A donor in a square quantum well in a strong magnetic field

A unit charge sits at the origin, and the electron is kept to −0.125 < z < 0.375 by hard walls, with no image forces. In effective atomic units the nonrelativistic electron has H = ½(p + A)² − 500 − 1/r, with A = 500(−y, x, 0), so B = 1000, and the lowest Landau level is at 0. In the 3D continuum, enclose E, the lowest level with L_z = −1.

Bounds, including those on constants and percentages, are rounded outwards (lower ones down, upper ones up), as are the least and greatest depths. Gaps and percentages come from the printed numbers.

Binding is measured from the empty well's lowest level, 2π² ≈ 19.739209.

The Landau level n costs 1000n. Let Vₙ(z) be the attraction's element between levels 0 and n. A unit charge at the origin has V₀ = √500·[(1 − 2ζ²)g + 2ζ]/2, with ζ = √500·|z| and g = √π exp(ζ²) erfc ζ. That peaks at ½√(500π) ≤ 19.9, where (Vₙ/V₀)² = 1/8, 3/64 and 25/1024 for n = 1, 2, 3, and falls as 1/|z| − 0.002/|z|³. On n ≥ 1, a computed matrix norm gives 1/r ≤ 0.73n√B, so the attraction and E use at most 0.73/√1000 + 19.740/1000 ≤ 0.043 of those levels' cost. Completing the square on them puts E between the lowest levels of the 1D wells V₀ and
  W = V₀ + Y/0.957,  Y = Σ Vₙχₙ over all n ≥ 1.
Freezing z gives χₙ = Vₙ/(1000n), and Schur's test allows the smoothed χₙ = (1000n + ½p_z²)⁻¹Vₙ, taken on the whole line. The table's Y is summed from unrounded Vₙ.
z | axial attraction | V₀ | V₁ | V₂ | frozen Y | smoothed Y
0 | ∞ | 19.8 | 7.01 | 4.3 | 0.066 | 0.048
0.015 | 66.7 | 18.4 | 5.74 | 3.1 | 0.040 | 0.034
0.03 | 33.3 | 16.1 | 4.01 | 1.8 | 0.018 | 0.018
0.06 | 16.7 | 12.0 | 1.87 | 0.58 | 0.0037 | 0.0045
0.12 | 8.33 | 7.43 | 0.509 | 0.078 | 2.6e-4 | 3.4e-4
0.3 | 3.33 | 3.26 | 0.0477 | 0.0017 | 2.3e-6 | 2.4e-6

The nodes of u″ = −q²u, q² = 2(depth + ε), count the levels below ε. Take ε = 9.81 with the frozen W's greatest depth in each step, and ε = 11.51 with V₀'s least. Start from u(−0.125) = 0, and carry q and u′/u unrounded.
z | greatest | q | final u′/u | least | q | final u′/u
−0.125 to −0.05 | 13.3 | 6.80 | 12.2 | 7.18 | 6.11 | 12.4
−0.05 to −0.03 | 16.1 | 7.20 | 8.93 | 13.1 | 7.02 | 9.12
−0.03 to −0.01 | 19.2 | 7.62 | 6.58 | 16 | 7.42 | 6.77
−0.01 to 0.01 | 19.9 | 7.71 | 4.75 | 19 | 7.81 | 4.87
0.01 to 0.03 | 19.2 | 7.62 | 3.27 | 16 | 7.42 | 3.43
0.03 to 0.04 | 16.1 | 7.20 | 2.66 | 14.5 | 7.21 | 2.81
0.04 to 0.06 | 14.6 | 6.99 | 1.59 | 11.9 | 6.84 | 1.77
0.06 to 0.07 | 12.1 | 6.62 | 1.13 | 10.9 | 6.69 | 1.30
0.07 to 0.09 | 11 | 6.45 | 0.291 | 9.23 | 6.44 | 0.450
0.09 to 0.11 | 9.27 | 6.18 | −0.473 | 7.95 | 6.24 | −0.329
0.11 to 0.13 | 7.98 | 5.96 | −1.20 | 6.95 | 6.08 | −1.08
0.13 to 0.16 | 6.98 | 5.79 | −2.30 | 5.82 | 5.89 | −2.20
0.16 to 0.19 | 5.85 | 5.60 | −3.49 | 5 | 5.75 | −3.43
0.19 to 0.24 | 5.02 | 5.45 | −6.11 | 4.02 | 5.57 | −6.10
0.24 to 0.375 | 4.05 | 5.26 | −7760 | 2.62 | 5.32 | 6750 (after a node)
With 0 and 1 nodes, 9.81 ≤ E ≤ 11.51.

With fine steps, and χ₁ to χ_N smoothed and used in the trial f(z)(|0⟩ + Σχₙ|n⟩):
N | lower | upper | gap/binding | seconds
0 | 10.6144 | 10.6231 | 0.095% | 0.2
1 | 10.6152 | 10.6175 | 0.025% | 0.2
3 | 10.6153 | 10.6166 | 0.014% | 0.1
10 | 10.61539 | 10.61633 | 0.010% | 0.1
40 | 10.61539 | 10.61631 | 0.010% | 0.1
Relative gaps use the electron's binding energy at the best upper bound, 9.122899. The adiabatic approximation, which keeps V₀ alone, has its level between 10.62260 and 10.62303. So the fine steps account for a gap of at most 0.0048%, and that approximation misses between 0.068% and 0.084% of the binding.

The adiabatic state has ⟨V₀⟩ ≈ 9.46, ⟨z⟩ ≈ 0.11 and √⟨z²⟩ ≈ 0.144 (uncertified), and rms distance from the axis √(4/1000) ≈ 0.0632.

Varying the lower wall's z at fixed width:
lower wall's z | lower | upper
0 | 15.21620 | 15.21666
−0.0625 | 13.26014 | 13.26085
−0.125 | 10.61539 | 10.61631
−0.1875 | 8.4822 | 8.4833
−0.25 | 7.7026 | 7.7038